Bounds from concavity in the Hubbard model on the dimerized chain at n = 1/2

Spin-½ electrons move on an infinite one-dimensional lattice with sites A and B in each cell. Each cell's bonds, with the far end's cell offset in brackets, are of two types:
  α (strong): A–B, with t = 1
  β (weak): B–A(1), with t = 0.5
Each site has two bonds.

  H = −Σ_bonds t T_ij + Σ_sites U d_i,

with T_ij = Σ_σ (c†_iσ c_jσ + h.c.), n_i = n_i↑ + n_i↓ and d_i = n_i↑ n_i↓. Here U = 1. There are n = 1/2 electrons per site, or 1 per cell, and e is the ground-state energy per site. Let x = 0.5 be the hopping on the β bonds. What do energy bounds at other values of x prove about w = ⟨∂H/∂x⟩ per site, in any ground state at x = 0.5?

Bounds on e and w are rounded outwards (lower ones down, upper ones up), and a tiny safety margin can shift even round values. Gaps come from the printed numbers.

Here w = −0.5⟨T_ij on β bonds⟩, averaged over equivalent terms. The ground state at x = 0.5 is a trial state at any other x, so e(x) ≤ e(0.5) + (x − 0.5)w. A lower bound at a larger x therefore limits w from below, and one at a smaller x from above.

Lower bounds come from Anderson's argument. In a symmetry-averaged state equivalent terms have equal means, so one cell of H − μ Σ n_i has the same mean as any cluster operator h with the same total coefficient for each type of term. That mean is at least the lowest level of h over all particle numbers. All sites are equivalent. The coefficients are optimized on the sites A0 B0 A1 B1, and then on A0 B0 A1 B1 A2 B2 A3 B3, there with T_ij and S_i·S_j allowed on further pairs (S_i the spin at i), in 7 s a point. Sites are named by position, so B1 is site B of cell 1. Upper bounds are from matrix-product states of bond dimension up to 56. The gap between the two is given relative to the energy that the upper bound gains over uncorrelated sites, filled at random so as to minimize just the on-site terms. These have energy 0.

At x = 0.5, with sites numbered from 1 as listed, the coefficients on four sites, at μ = −0.93, round to
  h = −(T_12 + T_34)/2 − 0.5 T_23 + 0.37(d_1 + d_4)/2 + 1.63(d_2 + d_3)/2 + 0.56(n_1 + n_4)/2 + 1.3(n_2 + n_3)/2.
With 0, 1, 2, … electrons the lowest levels are about 0.00, −0.29, −0.470, −0.35, −0.16, 0.75, 1.76, 3.60, 5.72. The proved minimum gives e ≥ [−0.4699 − 0.93]/2 ≥ −0.7000.

At x = 1, the coefficients on four sites, at μ = −1.15, round to
  h = −(T_12 + T_34)/2 − T_23 + 0.28(d_1 + d_4)/2 + 1.72(d_2 + d_3)/2 + 0.31(n_1 + n_4)/2 + 1.99(n_2 + n_3)/2.
The levels are about 0.00, −0.43, −0.743, −0.67, −0.54, 0.20, 1.06, 3.65, 6.60. The proved minimum gives e ≥ [−0.7427 − 1.15]/2 ≥ −0.9464.

The table's other lower bounds, including all those on 8 sites, come from separate certificates that are not shown. Unless stated otherwise, what follows uses the better lower bound in each row.
x | lower bound, 4 sites | lower bound, 8 sites | upper bound | gap
0 | −0.5001 | −0.5001 | – | –
0.125 | −0.5281 | −0.5148 | – | –
0.25 | −0.5811 | −0.5522 | −0.5451 | 1.3%
0.375 | −0.6396 | −0.5990 | – | –
0.5 | −0.7000 | −0.6498 | −0.6347 | 2.4%
0.75 | −0.8226 | −0.7577 | – | –
1 | −0.9464 | −0.8704 | −0.8465 | 2.8%
1.5 | −1.1950 | −1.1040 | – | –
2 | −1.4442 | −1.3434 | – | –

The chords from x = 0.5 are:
  to 0: w ≤ (−0.6347 + 0.5001)/0.5 ≤ −0.269
  to 0.125: w ≤ (−0.6347 + 0.5148)/0.375 ≤ −0.319
  to 0.25: w ≤ (−0.6347 + 0.5522)/0.25 ≤ −0.330
  to 0.375: w ≤ (−0.6347 + 0.5990)/0.125 ≤ −0.285
  to 0.75: w ≥ (−0.7577 + 0.6347)/0.25 ≥ −0.492
  to 1: w ≥ (−0.8704 + 0.6347)/0.5 ≥ −0.472
  to 1.5: w ≥ (−1.1040 + 0.6347) ≥ −0.470
  to 2: w ≥ (−1.3434 + 0.6347)/1.5 ≥ −0.473
So −0.470 ≤ w ≤ −0.330, from x = 1.5 and 0.25. The trial state has −0.392 (uncertified). With four sites the range is −0.540 to −0.284. The short chord to 0.75 is not the best, and over so small a step the gap 0.0151 amounts to 0.060 in w.

At x = 0.25 the best chords go to 0.5 and 0.125: w ≥ (−0.6498 + 0.5451)/0.25 ≥ −0.419 and w ≤ (−0.5451 + 0.5148)/0.125 ≤ −0.242, against −0.308 in the trial state.
At x = 1 the best chords go to 2 and 0.375: w ≥ (−1.3434 + 0.8465) ≥ −0.497 and w ≤ (−0.8465 + 0.5990)/0.625 ≤ −0.396, against −0.446 in the trial state.
These two ranges overlap, so they do not prove that w changes at all. Concavity also fills in the table: e(0.625) is at least the average of −0.6498 and −0.7577, so at least −0.7038, and at most −0.6347 + 0.125 × (−0.330) ≤ −0.6759.